The Ising ferromagnet in a field on the square lattice, from its Lee–Yang zeros

The infinite square lattice has a site at each integer (r₁,r₂). Bonds join sites that differ by (1,0) or (0,1). Relative to all spins up, each bond of unlike spins has weight u = e^(−2βJ) = 1/2, and each down spin z = e^(−2βh) = 1/2. Bound p = lim (ln Z)/N per site.

Bounds, including that on the zeros' angle, are rounded outwards (lower ones down, upper ones up). Gaps come from the printed numbers.

By Lee and Yang all zeros lie at z = e^(iθ), so p is the mean of g(x) = ½ ln(1/4 + (1/2)x) over x = 2 − 2cos θ in [0, 4], and g's derivatives alternate in sign. The cluster expansion p = Σ bₖzᵏ gives cₖ = ⟨cos kθ⟩ = −k bₖ, and then ⟨x⟩ = 2 − 2c₁, ⟨x²⟩ = 6 − 8c₁ + 2c₂, and so on.

A cell has one site of coordination 4, two bonds, no triangles and one four-ring. Expanding the density of down spins on Weitz's tree of self-avoiding walks gives:
b₁ = u⁴, so c₁ = −1/16
b₂ = 2u⁶ − (5/2)u⁸, so c₂ = −11/256
b₃ = 6u⁸ − 16u¹⁰ + (31/3)u¹², so c₃ = −127/4096
b₄ = u⁸ + 18u¹⁰ − 85u¹² + 118u¹⁴ − (209/4)u¹⁶, so c₄ ≈ −0.02855
b₅ = 8u¹⁰ + 43u¹² − 400u¹⁴ + 926u¹⁶ − 872u¹⁸ + (1476/5)u²⁰, so c₅ ≈ −0.02491
b₆ = 2u¹⁰ + 40u¹² + 30u¹⁴ − 1651u¹⁶ + (17978/3)u¹⁸ − 9144u²⁰ + 6520u²² − (10739/6)u²⁴, so c₆ ≈ −0.02367
The next cₖ are about −0.0217, −0.0208, −0.0197, −0.0189, −0.0181.

For k = 0, 1, …, the moments mₖ = ⟨xᵏ⟩ begin 1, 17/8, 821/128, 43871/2048, 2458673/32768, then about 270.207. The means of (4 − x)xᵏ begin 15/8, 267/128, 8673/2048, 349071/32768, 3922215/131072. These means, and the rules and series below, use the unrounded cₖ.

A Gauss, Radau or Lobatto rule replaces the spectrum by a few weighted nodes with the same moments up to order K, fixing none, one or both ends of x's range as nodes. The others are the roots of a polynomial that is orthogonal under the weight which vanishes at those ends. The rule integrates a Hermite interpolant of g, whose remainder has one sign, so rules with a node at 0 give lower bounds and the others upper bounds.
K = 1: Lobatto gives (15/32) g(0) + (17/32) g(4) ≈ −0.325 + 0.215, so p ≥ −0.110.
   Gauss gives g(17/8), so p ≤ 0.136.
K = 2: Radau gives (243/821) g(0) + (578/821) g(821/272) ≈ −0.2052 + 0.1988, so p ≥ −0.007.
   Radau gives (50/77) g(89/80) + (27/77) g(4) ≈ −0.0699 + 0.1422, so p ≤ 0.073.
K = 3: Lobatto gives 0.2119 g(0) + 0.5216 g(2.030) + 0.2665 g(4) ≈ −0.147 + 0.061 + 0.108, so p ≥ 0.022.
   Gauss, from the roots of 192x² − 788x + 443, gives 0.4736 g(0.6723) + 0.5264 g(3.432) ≈ −0.126 + 0.178, so p ≤ 0.052.
K = 4: Radau, from the roots of 56704x² − 285400x + 289833, gives 0.1624 g(0) + 0.4111 g(1.411) + 0.4265 g(3.622) ≈ −0.113 − 0.009 + 0.154, so p ≥ 0.032.
   Radau, from the roots of 15488x² − 48072x + 18499, gives 0.3694 g(0.4501) + 0.4187 g(2.654) + 0.2119 g(4) ≈ −0.137 + 0.095 + 0.086, so p ≤ 0.044.
K = 5: Lobatto, from the roots of x² − 4.037x + 3.089, gives 0.1300 g(0) + 0.3378 g(1.026) + 0.3544 g(3.011) + 0.1778 g(4) ≈ −0.0901 − 0.0457 + 0.0997 + 0.0721, so p ≥ 0.0360.
   Gauss, from the roots of 2379776x³ − 14522048x² + 22605924x − 5870367, gives 0.3008 g(0.3233) + 0.3453 g(2.042) + 0.35394 g(3.7370) ≈ −0.1335 + 0.0414 + 0.1329, so p ≤ 0.0408.

Gaps are relative to the last row's midpoint, p ≈ 0.0386, and K = 9 is skipped.
K | p ≥ | p ≤ | gap/p
6 | 0.0375 | 0.0396 | 5.4%
7 | 0.03814 | 0.03903 | 2.3%
8 | 0.03840 | 0.03880 | 1.0%
10 | 0.038575 | 0.038655 | 0.21%
11 | 0.038598 | 0.038635 | 0.096%
These rules and 11 exact moments took 1 s. Up to K = 2 the lower rules don't beat the trivial p ≥ 0. The cluster expansion begins 1/32 + 11/2048 + 127/98304 + 1871/4194304 ≈ 0.03836. Over a range of z, until the bounds grow wide, K = 8 gives:
z | p ≥ | p ≤
1/10 | 0.006475 | 0.006476
1/4 | 0.017162 | 0.017164
1/2 | 0.03840 | 0.03880
3/4 | 0.060 | 0.075

The magnetization is M = ⟨(3/4)/(1/4 + (1/2)x)⟩. That function's derivatives have the opposite signs, so the K = 11 rules swap sides and give 0.90136 ≤ M ≤ 0.90222. The lowest node of the upper rule for p, x = 0.0934, proves that zeros come within 0.307 radians of z = 1.